The second light-hole miniband of a GaAs/AlGaAs superlattice with four layers in 20 nm

At zero in-plane momentum, a light hole's envelope u(z) has H = −(d/dz) p (d/dz) + V, with p = (38.1/m) meV nm² for a relative mass m. These model layers repeat without end:

layer | material | d (nm) | V (meV) | m
1 | Al0.4Ga0.6As | 3 | 200 | 0.13
2 | GaAs | 8 | 0 | 0.09
3 | Al0.4Ga0.6As | 3 | 200 | 0.13
4 | GaAs | 6 | 0 | 0.09

Enclose miniband 2 for all Bloch vectors, in meV.

All bounds are rounded outwards (lower ones down, upper ones up). Widths, gaps and percentages come from the printed bounds.

A free (Neumann) cut lets u jump, so it can only lower the levels. A hard (Dirichlet) one forces u = 0, and can only raise them. Neither leaves any dependence on the Bloch vector. Cutting all four interfaces leaves boxes with levels V + p(jπ/d)², from j = 0 if free and j = 1 if hard. Here p ≈ 293.1, 423.3, 293.1, 423.3 and pπ²/d² ≈ 321.4, 65.28, 321.4, 116.1. Rounded outwards, the free levels start 0, 0, 65 and the hard ones 66, 117, 262.

Cutting through the middles of layers 1 and 3 leaves two wells.

between layers | lowest free levels ≥ | lowest hard levels ≤
1 and 3 | 28.2, 110.3 | 35.0, 141.5
3 and 1 | 40.3, 153.9 | 52.6, 213.6

Sorted, these put miniband 2 in [40.3, 52.6] and miniband 3 above 110.3, which proves a gap between them.

Each level is certified by a count. A layer's solution with end values u and w gives ⟨H − E⟩ = a(u² + w²) − 2buw, where q = √(|E − V|/p), a = pq cot qd and b = pq/sin qd (hyperbolic if E < V). Adding these forms gives an exact Schur complement, a cyclic matrix in which neighbouring interfaces couple by −b (the last by +b if u is antiperiodic). So the levels below E number Σ ⌊qd/π⌋, over layers with E > V, plus that matrix's negative pivots (Wittrick–Williams).

By Floquet theory the bottom of miniband 2 is the second antiperiodic level. At E = 45.5, with p and q unrounded in the later columns:

layer | E − V | q | qd | a | b
1 | −154.5 | 0.7261 | 2.178 | 218.32 | 48.82
2 | 45.5 | 0.3278 | 2.623 | −243.04 | 279.87
3 | −154.5 | 0.7261 | 2.178 | 218.32 | 48.82
4 | 45.5 | 0.3278 | 1.967 | −58.07 | 150.44

From the interface before layer 1, the diagonal is 160.25, −24.72, −24.72, 160.25 and the corner entry 150.44. These rounded entries have pivots 160, −39.6, 1954, 0.94, of the same signs as the exact ones, so the count is 0 + 1 = 1 and the bottom is above 45.5.

The top of miniband 2 is the second periodic level. At E = 47.6:

layer | E − V | q | qd | a | b
1 | −152.4 | 0.7211 | 2.163 | 217.00 | 49.23
2 | 47.6 | 0.3353 | 2.683 | −287.22 | 320.39
3 | −152.4 | 0.7211 | 2.163 | 217.00 | 49.23
4 | 47.6 | 0.3353 | 2.012 | −67.03 | 156.98

From the interface before layer 1, the diagonal is 149.97, −70.22, −70.22, 149.97 and the corner entry −156.98. These rounded entries have pivots 150, −86.4, 1118, −1.6, of the same signs as the exact ones, so the count is 0 + 2 = 2 and the top is below 47.6.

Bisecting on the same count gives the levels for each choice of cut:

cut at | bottom ≥ | top ≤ | excess over the last row's width | time
every interface | 0 | 117 | 5869% | –
every barrier | 40.3 | 52.6 | 528% | 0.2 s
middle of layer 1 only | 43.27 | 49.40 | 213% | 56 ms on average
middle of layer 2 only | 31.3 | 119.7 | 4410% | –
middle of layer 3 only | 43.27 | 49.40 | 213% | –
middle of layer 4 only | 45.5 | 119.7 | 3686% | –
no cut | 45.55 | 47.51 | – | 36 ms

The free cut in layer 1 loses about 2.3 at the bottom. Adding γu² just after it and subtracting γu² just before it changes nothing in the uncut crystal, but makes the bound 44.93 at γ = −91, 45.55 at γ = −180 and 37.15 at γ = −360 meV nm. These γ are chosen from the uncut crystal's edge state, as about half, once and twice its p(du/dz)/u ≈ −181 there.

With no cut, the bottom is also at most 45.56 and the top at least 47.50, so the width lies in [1.94, 1.96]. Miniband 1 ends in [31.39, 31.40], so the gap below lies in [14.15, 14.17]. Miniband 3 starts in [119.66, 119.67], so the gap above lies in [72.15, 72.17].